The spinless Salpeter equation for two massless quarks in a Cornell potential with a softened coupling

In the continuum in three dimensions (ħ = c = 1, r in GeV⁻¹), H = 2|p| + V(r), with V = −0.6(1 − e^(−r))/r + 0.16r. Bound the lowest level E for ℓ = 0, 1 and 2. Gaps are relative to the kinetic energy.

Bounds are rounded outwards (lower ones down, upper ones up). Gaps and other percentages come from the printed numbers.

Two local substitutes for the root give lower bounds. One is Herbst's inequality, which in the sector ℓ is |p| ≥ C/r with C = 2Γ(ℓ/2 + 1)²/Γ(ℓ/2 + ½)². The other uses that the square root is operator monotone: for any φ(r), p² ≥ M = φ′ + (2ℓ + 2)φ/r − φ², so H ≥ V + 2√M if M ≥ 0. From above, the root lies below each tangent (p² + μ²)/(2μ), which gives a Schrödinger operator, and Ritz's method can take it exactly in momentum space. All bounds are proved in interval arithmetic. Brackets show the gap to the best bound on the other side.

For ℓ = 0, where the kinetic energy is about 0.708 (uncertified):
- With C = 2/π, V + 2C/r ≥ 0.6867, with its minimum at r ≈ 2.3, so E ≥ 0.686 (55%).
- φ = 0.9r/(4 + r²) gives M = 2.7/(4 + r²) − 2.61r²/(4 + r²)² and E ≥ 0.812 (37%), tightest at r ≈ 3.2.
- φ = 0.99r/(4 + r²) − 0.07r e^(−r) gives M = 2.97/(4 + r²) − 0.21e^(−r) + 0.07r e^(−r) − 2.9601r²/(4 + r²)² + 0.1386r²e^(−r)/(4 + r²) − 0.0049r²e^(−2r) and E ≥ 0.836 (34%), tightest at r ≈ 3.2.
- The best φ solves a Klein–Gordon problem: a validated node count shows p² ≥ max(0.936 − V, 0)²/4, so E ≥ 0.936 (20%).
- The tangent μ = 0.37 adds 0.37 to the level of p²/0.37 + V, at most 0.7832, so E ≤ 1.154 (31%).
- The radial function e^(−0.42r) has ⟨V⟩ = 55093/148120 ≈ 0.3719 and ⟨p²⟩ = 0.1764, so Jensen's inequality would put its kinetic term below 0.8400. Its momentum density, ∝ p²/(p² + 0.1764)⁴, gives about 0.7130, so E ≤ 1.085 (21%).
- Polynomials of 4, 6 and 8 terms times e^(−0.4r) give E ≤ 1.07750, 1.07677 and 1.07676 (1.6 s).
So 0.936 ≤ E ≤ 1.07676, a gap of 20%. The last Ritz step gained under 0.1% of that.

For ℓ = 1, where the kinetic energy is about 0.908 (uncertified):
- With C = π/2, V + 2C/r ≥ 1.2781, with its minimum at r ≈ 4.0, so E ≥ 1.278 (31%).
- φ = 2.9/(5 + r) gives M = 11.6/(r(5 + r)) − 11.31/(5 + r)² and E ≥ 1.347 (23%), tightest at r ≈ 4.1.
- φ = 0.6/(5 + r) + 0.156r e^(−0.2r) gives M = 0.78e^(−0.2r) − 0.0312r e^(−0.2r) + 2.4/(r(5 + r)) − 0.024336r²e^(−0.4r) − 0.1872r e^(−0.2r)/(5 + r) − 0.96/(5 + r)² and E ≥ 1.455 (11%), tightest at r ≈ 4.5.
- The best φ gives E ≥ 1.514 (4.7%).
- The tangent μ = 0.46 adds 0.46 to the level of p²/0.46 + V, at most 1.1558, so E ≤ 1.616 (11%).
- The radial function r e^(−0.51r) has ⟨V⟩ ≈ 0.6413 and ⟨p²⟩ = 0.2601, so Jensen's inequality would put its kinetic term below 1.0200. Its momentum density, ∝ p⁴/(p² + 0.2601)⁶, gives about 0.9235, so E ≤ 1.565 (5.6%).
- Polynomials of 4, 6 and 8 terms times r e^(−0.5r) give E ≤ 1.55677, 1.55663 and 1.55661 (1.5 s).
So 1.514 ≤ E ≤ 1.55661, a gap of 4.7%. The last Ritz step gained under 0.1% of that.

For ℓ = 2, where the kinetic energy is about 1.07 (uncertified):
- With C = 8/π, V + 2C/r ≥ 1.696, with its minimum at r ≈ 5.3, so E ≥ 1.69 (22%).
- φ = 4.99r/(25 + r²) gives M = 34.93/(25 + r²) − 34.8801r²/(25 + r²)² and E ≥ 1.76 (15%), tightest at r = 0.
- φ = 4.8r/(25 + r²) + 45e^(−5r) gives M = 33.6/(25 + r²) − 32.64r²/(25 + r²)² + 270e^(−5r)/r − 225e^(−5r) − 432r e^(−5r)/(25 + r²) − 2025e^(−10r) and E ≥ 1.828 (9.0%), tightest at r ≈ 6.2.
- The best φ gives E ≥ 1.904 (1.9%).
- The tangent μ = 0.54 adds 0.54 to the level of p²/0.54 + V, at most 1.4342, so E ≤ 1.975 (6.6%).
- The radial function r² e^(−0.58r) has ⟨V⟩ ≈ 0.8523 and ⟨p²⟩ = 0.3364, so Jensen's inequality would put its kinetic term below 1.1600. Its momentum density, ∝ p⁶/(p² + 0.3364)⁸, gives about 1.0803, so E ≤ 1.933 (2.7%).
- Polynomials of 4, 6 and 8 terms times r² e^(−0.8r) give E ≤ 1.92466, 1.92456 and 1.92456 (1.7 s).
So 1.904 ≤ E ≤ 1.92456, a gap of 1.9%. The last Ritz step gained under 0.1% of that.

The step from ℓ = 0 to ℓ = 1 is therefore between 0.43 and 0.63 GeV.